Slowest relaxation of a stirred mixture of 3 species

N particles react by
2A ⇌ B + C, k = 6 forward, 1 back
2A ⇌ 2C, k = 9 forward, 1 back
A + B ⇌ 2B, k = 2 forward, 1 back
A + B ⇌ 2C, k = 9 forward, 2 back
B + C ⇌ 2C, k = 3 forward, 2 back
at rates k·nn′/N, or k·n(n − 1)/N for like reactants. Bound the master equation's least nonzero decay rate Δ, over all compositions, as N → ∞.

All bounds are rounded outwards (lower ones down, upper ones up). The percentage width comes from the printed bounds.

Write dp/dt = −Hp/N. Detailed balance holds at A:B:C = 1:2:3, so H is similar to a sum of positive terms hᵢⱼ, one for each pair of particles. Two particles: H = [[30,0,0,−1,−2], [0,11,−2,0,−4], [0,−2,2,0,0], [−12,0,0,4,−4], [−18,−9,0,−3,10]] on AA,AB,BB,BC,CC; and H = 0 on any other pair. So a pair term has norm at most 31.994.

Upper bounds. The fractions obey a′ = −30a² − 11ab + b² + 2bc + 4c², b′ = 6a² − 7ab − b² − 4bc + 4c², c′ = 24a² + 18ab + 2bc − 8c². Near an equilibrium, linear observables are eigenfunctions up to an error of order 1/√N, so each nonzero eigenvalue x of the linearized dynamics is at least Δ. Its matrix is minus the Jacobian. For example, by composition A:B:C,
1:2:3 has [[82,1,−28], [2,23,−16], [−84,−24,44]]/6, x(6x² − 149x + 628) = 0, so Δ ≤ 5.3806.

Lower bounds. H² sums products of pair terms that coincide (≥ 0), share one particle (T) or are disjoint (R ≥ 0). If T + tR ≥ κH for n particles and some fixed t, averaging over the n-subsets of N particles gives T + tR(n − 3)/(N − 3) ≥ κH(N − 2)/(n − 2). For large N the left side is at most H², so Δ ≥ κ/(n − 2). For n = 3, κ is the least generalized eigenvalue away from the zero mode. On the class of connected states on which H acts:
AAA,AAB,AAC,ABB,ABC,ACC,BBB,BBC,BCC,CCC: H = [[90,0,0,0,−1,−2,0,0,0,0], [0,52,0,−2,0,−4,0,−2,−2,0], [0,0,30,0,0,0,0,0,−2,−6], [0,−4,0,24,0,0,−6,0,−4,0], [−36,0,0,0,15,−4,0,−2,0,−12], [−54,−18,0,0,−3,10,0,0,0,0], [0,0,0,−4,0,0,6,0,0,0], [0,−12,0,0,−2,0,0,10,−4,0], [0,−18,−12,−18,0,0,0,−6,18,−12], [0,0,−18,0,−9,0,0,0,−6,30]], T = [[5400,0,0,0,−71,−120,0,2,0,12], [0,1574,24,−126,4,−164,12,−56,−48,24], [0,36,84,36,36,0,0,12,−4,−108], [0,−252,48,350,0,8,−102,8,−76,48], [−2556,24,144,0,184,4,0,−24,56,−288], [−3240,−738,0,18,3,108,0,42,36,36], [0,16,0,−68,0,0,36,0,8,0], [72,−336,48,24,−24,56,0,64,−56,48], [0,−432,−24,−342,84,72,54,−84,288,−408], [324,108,−324,108,−216,36,0,36,−204,636]], κ = −9.324
That proves nothing.

Lower bounds on Δ as n grows. Knabe's version uses only the n-particle gap ε and the pair term's norm, and the other columns are κ/(n − 2):
n | largest matrix | gap ε of H ≥ | Knabe (ε − 31.994)/(n − 2) | t = 0 | t = 1 | t = 100 | seconds
3 | 10 | 4.638 | none | fails (≈ −9.3) | fails (≈ −9.3) | fails (≈ −9.3) | 0.01
4 | 15 | 9.187 | none | fails (≈ −3.1) | fails (≈ −0.35) | 4.30 | 0.02
5 | 21 | 14.85 | none | fails (≈ −0.026) | 1.86 | 5.27 | 0.02
7 | 36 | 27.38 | none | 1.65 | 3.18 | 5.334 | 0.02
10 | 66 | 44.24 | 1.53 | 2.33 | 3.96 | 5.355 | 0.04
15 | 136 | 71.4 | 3.03 | 2.67 | 4.48 | 5.366 | 0.08
25 | 351 | 125.3 | 4.05 | 2.86 | 4.87 | 5.3727 | 0.7

So 5.3727 ≤ Δ ≤ 5.3806, a width of 0.15% of the upper bound. A worst state (uncertified) at n = 25, t = 100 has mean composition 17:34:49%, against 17:33:50% for the best equilibrium above.